Delsarte–Yudin bounds for 105 particles on the sphere S² with the inverse-cube repulsion 1/r³

N = 105 classical particles lie on the unit sphere in ℝ³, and r is the chord between two. The energy E sums 1/r³ over all 5460 pairs, and E₀ is its minimum.

Bounds are rounded outwards (lower ones down, upper ones up). Gaps come from the printed bounds, and shares of the gap are rounded so that they add up.

With t = x·y = 1 − r²/2, a pair has f(t) = 1/(2 − 2t)^(3/2). The zonal polynomials of S² are P₁ = t, P₂ = (3t² − 1)/2, P₃ = (5t³ − 3t)/2, P₄ = (35t⁴ − 30t² + 3)/8, P₅ = (63t⁵ − 70t³ + 15t)/8, P₆ = (231t⁶ − 315t⁴ + 105t² − 5)/16, … By the addition theorem, each structure factor S_k = 1 + (2/105) Σ_pairs P_k(t) is a sum of squares. For h = Σ c_k P_k,
E = 5512.5 c₀ − 52.5 h(1) + Σ_pairs (f − h) + 52.5 Σ_(k≥1) c_k S_k,
so E₀ ≥ 5512.5 c₀ − 52.5 h(1) if h ≤ f and c₁, c₂, … ≥ 0.

Where should h touch f? The uniform moments are ⟨t^j⟩ = 0, 1/3, 0, 1/5, 0, 1/7, 0, 1/9, 0, … If S₁ to S_m vanished, a particle's 104 partners would have Σ t^j = 105⟨t^j⟩ − 1 = −1, 34, −1, 20, −1, 14, −1, 32/3, −1, … up to j = m. Rule m, the Gauss or Radau quadrature for these sums, puts w partners at each root t of a polynomial. As f's derivatives are nonnegative, its Hermite interpolant there is an h ≤ f. Each has c_k ≥ 0, and proves E₀ ≥ 52.5 Σ w f. The last column is the rule's own 1 + Σ w P_(m+1)(t), which no real configuration can make negative. The table skips some m, and its entries are calculated from the unrounded t and w.
m | polynomial | t (w) | f(t) | lower bound | S_(m+1)
1 | 104t + 1 | −0.010 (104) | 0.3485 | 1902 | −51
2 | (t + 1)(103t − 33) | −1 (25.99), 0.320 (78.01) | 0.1250, 0.6311 | 2754 | −56
3 | 101t² + 2t − 33 | −0.582 (51.97), 0.562 (52.03) | 0.1778, 1.219 | 3813 | −39
4 | (t + 1)(165t² − 62t − 33) | −1 (11.55), −0.297 (53.26), 0.673 (39.19) | 0.1250, 0.2393, 1.890 | 4634 | −41
5 | 160t³ + 5t² − 94t − 1 | −0.777 (28.86), −0.011 (46.18), 0.756 (28.97) | 0.1493, 0.3480, 2.940 | 5541 | −32
7 | 623t⁴ + 28t³ − 522t² − 12t + 51 | −0.863 (18.05), −0.348 (33.84), 0.325 (33.86), 0.841 (18.25) | 0.1391, 0.2260, 0.6368, 5.575 | 7007 | −28
12 | (t + 1)(1287t⁶ − 462t⁵ − 1485t⁴ + 420t³ + 405t² − 70t − 15) | −1 (2.11), −0.856 (12.34), −0.547 (19.65), −0.133 (23.07), 0.303 (21.94), 0.676 (16.54), 0.915 (8.34) | 0.1250, 0.1398, 0.1838, 0.2933, 0.6080, 1.917, 14.35 | 9299 | −21
17 | degree 9 | −0.970 (3.99), −0.846 (8.89), …, 0.541 (13.8), 0.773 (10.37), 0.931 (6.05) | 0.1278, 0.1409, …, 1.138, 3.275, 19.40 | 9898.4 | −4.4
18 | degree 10 | −1 (0.88), −0.939 (5.33), …, 0.548 (13.45), 0.775 (10.23), 0.931 (6.02) | 0.1250, 0.1309, …, 1.162, 3.311, 19.47 | 9903.7 | 7.2
At m = 19, the rule has a root outside (−1, 1). Rule 18 has S₂₀ = 20, S₂₁ = −8.5, S₂₂ = −4.7, S₂₃ = 1.3, S₂₄ = −1.0.

For an explicit h of degree 5, round the nodes to −0.8, −0.8, 0, 0, 0.8, 0.8 (doubled where h is tangent). Calculated unrounded and shown to 5 decimals, f's divided differences are
order 0: 0.1464, 0.1464, 0.35355, 0.35355, 3.95285, 3.95285
order 1: 0.122, 0.25894, 0.53033, 4.49912, 29.64635
order 2: 0.17117, 0.33924, 4.96098, 31.43404
order 3: 0.21008, 2.88859, 33.09133
order 4: 1.67407, 18.87671
order 5: 10.75165
h = 0.1464 + 0.122(t + 0.8) + 0.17117(t + 0.8)² + 0.21008(t + 0.8)²t + 1.67407(t + 0.8)²t² + 10.75165(t + 0.8)²t²(t − 0.8)
= 0.35355 + 0.53033t − 3.92614t² − 3.99247t³ + 10.27539t⁴ + 10.75165t⁵
= 1.09992 + 2.7427 P₁ + 3.25423 P₂ + 3.18153 P₃ + 2.34866 P₄ + 1.36529 P₅.
Here f − h = (t + 0.8)²t²(t − 0.8)² f⁽⁶⁾(ξ)/720 ≥ 0, h(1) = 13.9923 and E₀ ≥ 5328.

Rule 18 violates S₂₁ ≥ 0. Linear programs go further, with h ≤ f proved in interval arithmetic.
degree | k > 18 held at S_k ≈ 0 | nearest shells t (w) with w ≥ 0.01, uncertified | lower bound | next S_k ≤ −0.002 (k ≤ 46) | seconds
21 | 21 | 0.548 (13.4), 0.775 (10.21), 0.931 (6.01) | 9904.1 | S₂₂ = −13 | 0.3
22 | 21, 22 | 0.551 (13.24), 0.776 (10.17), 0.931 (6.01) | 9905.2 | S₂₃ = −13 | 0.3
23 | 21, 22, 23 | 0.555 (12.84), 0.776 (10.09), 0.931 (6) | 9906.7 | S₂₄ = −11 | 0.3
24 | 21, 22, 23, 24 | 0.563 (11.89), 0.777 (9.98), 0.931 (5.99) | 9908.5 | S₂₅ = −11 | 0.4
46 | 21, 22, 23, 24, 25, 26, 27, 28, 29, 30, 31, 35, 36, 37, 41, 42, 43, 44, 45, 46 | 0.739 (5.72), 0.802 (5.26), 0.932 (5.85) | 9924.7 | – | 0.6

The best of 1000 numerical descents has, numerically, the point group D3, 18 kinds of site and the Delaunay coordinations 5 (×12), 6 (×93), with t from −0.997 to 0.941. Its verified energy gives 9924.7 ≤ E₀ ≤ 9977.6. Relative to the upper bound, the gap is 81% at degree 1, 72% at 2, 62% at 3, 54% at 4, 44% at 5, 30% at 7, 6.8% at 12, 0.79% at 17, 0.74% at 18, 0.74% at 21, 0.73% at 22, 0.71% at 23, 0.69% at 24 and 0.53% at 46.

Of the remaining gap of 52.9, Σ (f − h) supplies 54.8% (all shares are uncertified, and from unrounded values). Here the trial's pairs are assigned to the relaxed optimum's nearest shell in t, for the first 7 of 19:
r | partners, relaxed | partners, trial | share of gap
0.369 | 5.85 | 5.89 | 46.6%
0.629 | 5.26 | 5.14 | 2.7%
0.722 | 5.72 | 6.17 | 0.6%
0.938 | 9.35 | 9.14 | 0.2%
1.043 | 5.33 | 5.31 | under 0.1%
1.170 | 1.71 | 2.91 | under 0.1%
1.225 | 10.3 | 8.29 | under 0.1%
The S_k supply 45.2%, with 24.1% from those that the next table leaves out. Forbidding P_k at degree 46 adds the last column to the relative gap. A 0 means zero within the solvers' tolerance.
k | c_k | relaxed S_k | trial S_k | share of gap | loss
1 | 7.11 | 0 | 0 | 0% | 90%
2 | 9.84 | 0 | 0.00021 | 0.2% | 77%
15 | 0.697 | 0 | 0.12 | 8.5% | 1.9%
16 | 0.314 | 0 | 0.022 | 0.7% | 0.92%
17 | 0.123 | 0 | 0.32 | 4.0% | 0.28%
18 | 0 | 1.9 | 3.7 | 0% | 0
19 | 0 | 12 | 8.8 | 0% | 0
20 | 0 | 2.2 | 1.6 | 0% | 0
21 | 0.0620 | 0 | 0.43 | 2.7% | 0.12%
22 | 0.0815 | 0 | 0.62 | 5.0% | 0.12%

No slack term can exceed the gap, so a ground state has every r ≥ 0.2 (by interval bounds on the last f − h; the trial's least is 0.344) and S₁ ≤ 52.9/(52.5c₁) ≤ 0.15, or |Σx| ≤ 4.0.